Proving Temple's hypothesis for ¹Σg⁺, ³Σu⁺ and ¹Σu⁺ in Li₂He₂⁸⁺ (line with spacings R, 2R/3 and R, R = 1 bohr)

Two electrons move in the continuum around fixed nuclei: Li(1), He(1), He(2) and Li(2) lie on a line in that order, with spacings R, 2R/3 and R, where R = 1. In atomic units Ĥ = h₁ + h₂ + 1/r₁₂, with h = −∇²/2 − 3/r_Li(1) − 2/r_He(1) − 2/r_He(2) − 3/r_Li(2). Energies omit the nuclear repulsion, 4/0.6667 + 2·6/1 + 2·6/1.6667 + 9/2.6667 ≈ 28.575. The point group is D∞h, of whose rotations about the z axis only multiples of 45° are used to sort the states. In each of the sectors ¹Σg⁺ (totally symmetric), ³Σu⁺ (transforming like z) and ¹Σu⁺, the levels are E₀ ≤ E₁ ≤ …, with each multiplet counted once. How much repulsion must a bound on E₁ keep for Temple's inequality to bound E₀?

Bounds are rounded outwards (lower ones and ρ down, upper ones up). Gaps and widths come from the printed numbers, and the gaps are rounded up.

For a normalized ψ of K symmetrized correlated Gaussians, λ = ⟨Ĥ⟩ is an upper bound and r = (Ĥ − λ)ψ is the residual. If λ < ρ ≤ E₁, then (Ĥ − E₀)(Ĥ − ρ) ≥ 0, which gives Temple's E₀ ≥ λ − ‖r‖²/(ρ − λ). Even with half its kinetic energy, h is certified to stay above −16.6. So with T the electrons' kinetic energy and any s > 0, Ĥ + c ≥ (T + s)/2 for c = 33.2 + s/2. Dividing the product by Ĥ + c discounts the residual's short wavelengths, and gives the weighted bound E₀ ≥ λ − μ(ρ + c)/(ρ − λ) for a certified μ ≥ 2⟨r|(T + s)⁻¹|r⟩. Both norms are rounded up far enough to cover the rounding of λ.

The states of h below −2.44 are counted by the eigenvalues above 1 of its Birman–Schwinger kernel. Expanding that in 2024 Sturmians, with a bound on the rest, shows that eigenvalue number 27 is at most 0.971, so there are only 26: 6×σg + 4×σu + 3×πu + 2×πg + δg + δu + φu. Gaussian orbitals |i⟩ approximate those, and πu + σu + 2×σg + πg more, marked °, allow for correlation. Bounds on their residuals prove h ≥ Σ eᵢ|i⟩⟨i| − 2.44(1 − P), where P projects on all 33. These are the main ones used below, with their radius about the centre of charge, their mean inverse distance from each kind of centre (which shows where they sit) and their e:

orbital | √⟨r²⟩ | ⟨1/r_Li(1)⟩ | ⟨1/r_He(1)⟩ | e
1σg | 0.823 | 0.98 | 1.87 | −10.111
1σu | 1.27 | 1.59 | 1.01 | −9.107
2σg | 1.28 | 1.58 | 1.18 | −8.228
2σu | 1.16 | 1.10 | 1.53 | −5.857
3σu | 2.1 | 0.69 | 0.56 | −3.848
4σg | 2.3 | 0.67 | 0.64 | −3.639
7σg° | 1.8 | 1.09 | 1.05 | −1.477

Without repulsion a configuration has its bare energy, the sum of its e. A state with an electron outside P is only known to lie above −10.111 − 2.44 = −12.551, a ceiling on every bound from these orbitals. Bazley's projection restores part of the repulsion: by Cauchy–Schwarz, 1/r₁₂ is at least the operator that is (Q r₁₂ Q)⁻¹ on a set Q of configurations and 0 elsewhere, so that replacement lowers every level. A bound is set either by an eigenvalue of the matrix inside Q or by something left outside. Q starts from the lowest two configurations. Each later step adds the lowest one outside if that holds the bound down, and otherwise the one that gains most at that step. The first few give a certificate: with their bare energies D on a diagonal and a rounded matrix M ≥ Q r₁₂ Q, completing squares in D + M⁻¹ − x leaves as many negative ones as there are eigenvalues below x. That is done with the exact M⁻¹ and shown rounded, without terms under 0.0005, and rounding M and x can leave it a little below the table's row for the same configurations. The conclusions use each table's last row, and not these short certificates. Each table also shows how far below λ the two bounds on E₀ fall with that ρ, rounded up.

¹Σg⁺ has 8·9/2 (σg⊗σg) + 5·6/2 (σu⊗σu) + 4·5/2 (πu⊗πu) + 3·4/2 (πg⊗πg) + 1·2/2 (δg⊗δg) + 1·2/2 (δu⊗δu) + 1·2/2 (φu⊗φu) = 70 configurations. With K = 256 (98 s), λ = −19.056492, ‖r‖² = 0.411, s = 5, c = 35.7 and μ = 9.81×10⁻⁶.

added to Q | its bare energy | ρ set by | ρ | ρ − λ | Temple gap | weighted gap
nothing |  | 1σg 2σg | −18.339 | 0.717492 | 0.573 | 0.000238
(1σg)² | −10.111 − 10.111 = −20.222 | 1σg 2σg | −18.339 | 0.717492 | 0.573 | 0.000238
1σg 2σg | −10.111 − 8.228 = −18.339 | (1σu)² | −18.214 | 0.842492 | 0.488 | 0.000204
(1σu)² | −9.107 − 9.107 = −18.214 | Q's matrix | −17.672 | 1.384492 | 0.297 | 0.000128
(2σg)² | −8.228 − 8.228 = −16.456 | Q's matrix | −17.622 | 1.434492 | 0.287 | 0.000124
1σu 2σu | −9.107 − 5.857 = −14.964 | Q's matrix | −17.607 | 1.449492 | 0.284 | 0.000123
(2σu)² | −5.857 − 5.857 = −11.714 | Q's matrix | −17.594 | 1.462492 | 0.282 | 0.000122
all 70 |  | Q's matrix | −17.548 | 1.508492 | 0.273 | 0.000119

Dropping the repulsion already gives ρ > λ. For the first three, with x = −17.673:

rows of M | rows of M⁻¹, to four decimals | diagonal of D + M⁻¹ − x
1.038  −0.330  0.318 | 1.0741  0.2120  −0.1414 | −1.4749
−0.330  1.287  −0.577 | 0.2120  0.9745  0.3193 | 0.3085
0.318  −0.577  1.550 | −0.1414  0.3193  0.7930 | 0.2520

The quadratic form is about −1.475(v₁ − 0.144v₂ + 0.096v₃)² + 0.339(v₂ + 0.882v₃)² + 0.0020v₃². Outside Q nothing is below (2σg)² at −16.456, so E₁ ≥ −17.673, against the table's −17.672.

³Σu⁺ has 8·5 (σg⊗σu) + 4·3 (πu⊗πg) + 1·1 (δg⊗δu) = 53 configurations. With K = 256 (98 s), λ = −18.5600467, ‖r‖² = 0.422, s = 5, c = 35.7 and μ = 6.26×10⁻⁶.

added to Q | its bare energy | ρ set by | ρ | ρ − λ | Temple gap | weighted gap
nothing |  | 1σu 2σg | −17.335 | 1.2250467 | 0.345 | 0.0000939
1σg 1σu | −10.111 − 9.107 = −19.218 | 1σu 2σg | −17.335 | 1.2250467 | 0.345 | 0.0000939
1σu 2σg | −9.107 − 8.228 = −17.335 | Q's matrix | −16.809 | 1.7510467 | 0.241 | 0.0000676
2σg 2σu | −8.228 − 5.857 = −14.085 | Q's matrix | −16.763 | 1.7970467 | 0.235 | 0.0000660
2σu 4σg | −5.857 − 3.639 = −9.496 | Q's matrix | −16.760 | 1.8000467 | 0.235 | 0.0000659
1σu 4σg | −9.107 − 3.639 = −12.746 | Q's matrix | −16.758 | 1.8020467 | 0.235 | 0.0000659
2σu 7σg° | −5.857 − 1.477 = −7.334 | Q's matrix | −16.757 | 1.8030467 | 0.235 | 0.0000658
all 53 |  | Q's matrix | −16.747 | 1.8130467 | 0.233 | 0.0000655

Dropping the repulsion already gives ρ > λ. For the first three, with x = −16.764:

rows of M | rows of M⁻¹, to four decimals | diagonal of D + M⁻¹ − x
1.698  −0.521  −0.116 | 0.6525  0.1854  0.0972 | −1.8015
−0.521  2.113  −0.533 | 0.1854  0.5643  0.1795 | −0.0067
−0.116  −0.533  1.795 | 0.0972  0.1795  0.6167 | 3.2957

The quadratic form is about 3.296(v₃ + 0.029v₁ + 0.054v₂)² − 1.804(v₁ − 0.100v₂)² + 0.0015v₂². Outside Q nothing is below 1σg 2σu at −15.968, so E₁ ≥ −16.764, against the table's −16.763.

¹Σu⁺ has 8·5 (σg⊗σu) + 4·3 (πu⊗πg) + 1·1 (δg⊗δu) = 53 configurations. With K = 256 (96 s), λ = −18.0911787, ‖r‖² = 0.460, s = 5, c = 35.7 and μ = 9.28×10⁻⁶.

added to Q | its bare energy | ρ set by | ρ | ρ − λ | Temple gap | weighted gap
nothing |  | 1σu 2σg | −17.335 | 0.7561787 | 0.609 | 0.0002254
1σg 1σu | −10.111 − 9.107 = −19.218 | 1σu 2σg | −17.335 | 0.7561787 | 0.609 | 0.0002254
1σu 2σg | −9.107 − 8.228 = −17.335 | Q's matrix | −16.207 | 1.8841787 | 0.245 | 0.0000961
2σg 2σu | −8.228 − 5.857 = −14.085 | Q's matrix | −16.158 | 1.9331787 | 0.238 | 0.0000939
2σg 3σu | −8.228 − 3.848 = −12.076 | Q's matrix | −16.148 | 1.9431787 | 0.237 | 0.0000934
1σu 4σg | −9.107 − 3.639 = −12.746 | Q's matrix | −16.134 | 1.9571787 | 0.236 | 0.0000928
1σg 2σu | −10.111 − 5.857 = −15.968 | Q's matrix | −16.127 | 1.9641787 | 0.235 | 0.0000925
all 53 |  | Q's matrix | −16.073 | 2.0181787 | 0.228 | 0.0000903

Dropping the repulsion already gives ρ > λ. For the first three, with x = −16.16:

rows of M | rows of M⁻¹, to four decimals | diagonal of D + M⁻¹ − x
1.062  −0.294  −0.024 | 1.0327  0.3222  0.0839 | −2.0253
−0.294  1.006  −0.245 | 0.3222  1.1450  0.2330 | −0.0300
−0.024  −0.245  1.237 | 0.0839  0.2330  0.8562 | 2.9312

The quadratic form is about 2.931(v₃ + 0.029v₁ + 0.079v₂)² − 2.028(v₁ − 0.156v₂)² + 0.0005v₂². Outside Q nothing is below 1σg 2σu at −15.968, so E₁ ≥ −16.16, against the table's −16.158.

Below, E₀ is enclosed by λ and the smallest gap. Separate Ritz calculations bound E₁ from above. The width of E₀'s enclosure is given relative to the ionization energy (the ion's ground energy, from a separate trial function, less this level's upper bound: −10.109 + 19.056 = 8.947 for ¹Σg⁺, −10.109 + 18.560 = 8.451 for ³Σu⁺, −10.109 + 18.091 = 7.982 for ¹Σu⁺).

sector | leading configurations of E₀ → E₁ (uncertified) | E₀ | width | E₁ | E₁ − E₀
¹Σg⁺ | (1σg)² (92%) → (1σu)² (53%) | [−19.056611, −19.056492] | 0.0013% | [−17.548, −17.491] | [1.508, 1.566]
³Σu⁺ | 1σg 1σu (98%) → 1σu 2σg (98%) | [−18.5601122, −18.5600467] | 0.00078% | [−16.747, −16.728] | [1.813, 1.833]
¹Σu⁺ | 1σg 1σu (95%) → 1σu 2σg (86%) | [−18.0912690, −18.0911787] | 0.0011% | [−16.073, −15.883] | [2.018, 2.209]

The lowest triplet is ³Σu⁺, as the same methods give ³Σg⁺ ≥ −17.595, ³Πu ≥ −15.030, ³Πg ≥ −14.186 and at least −13.221 in every other sector.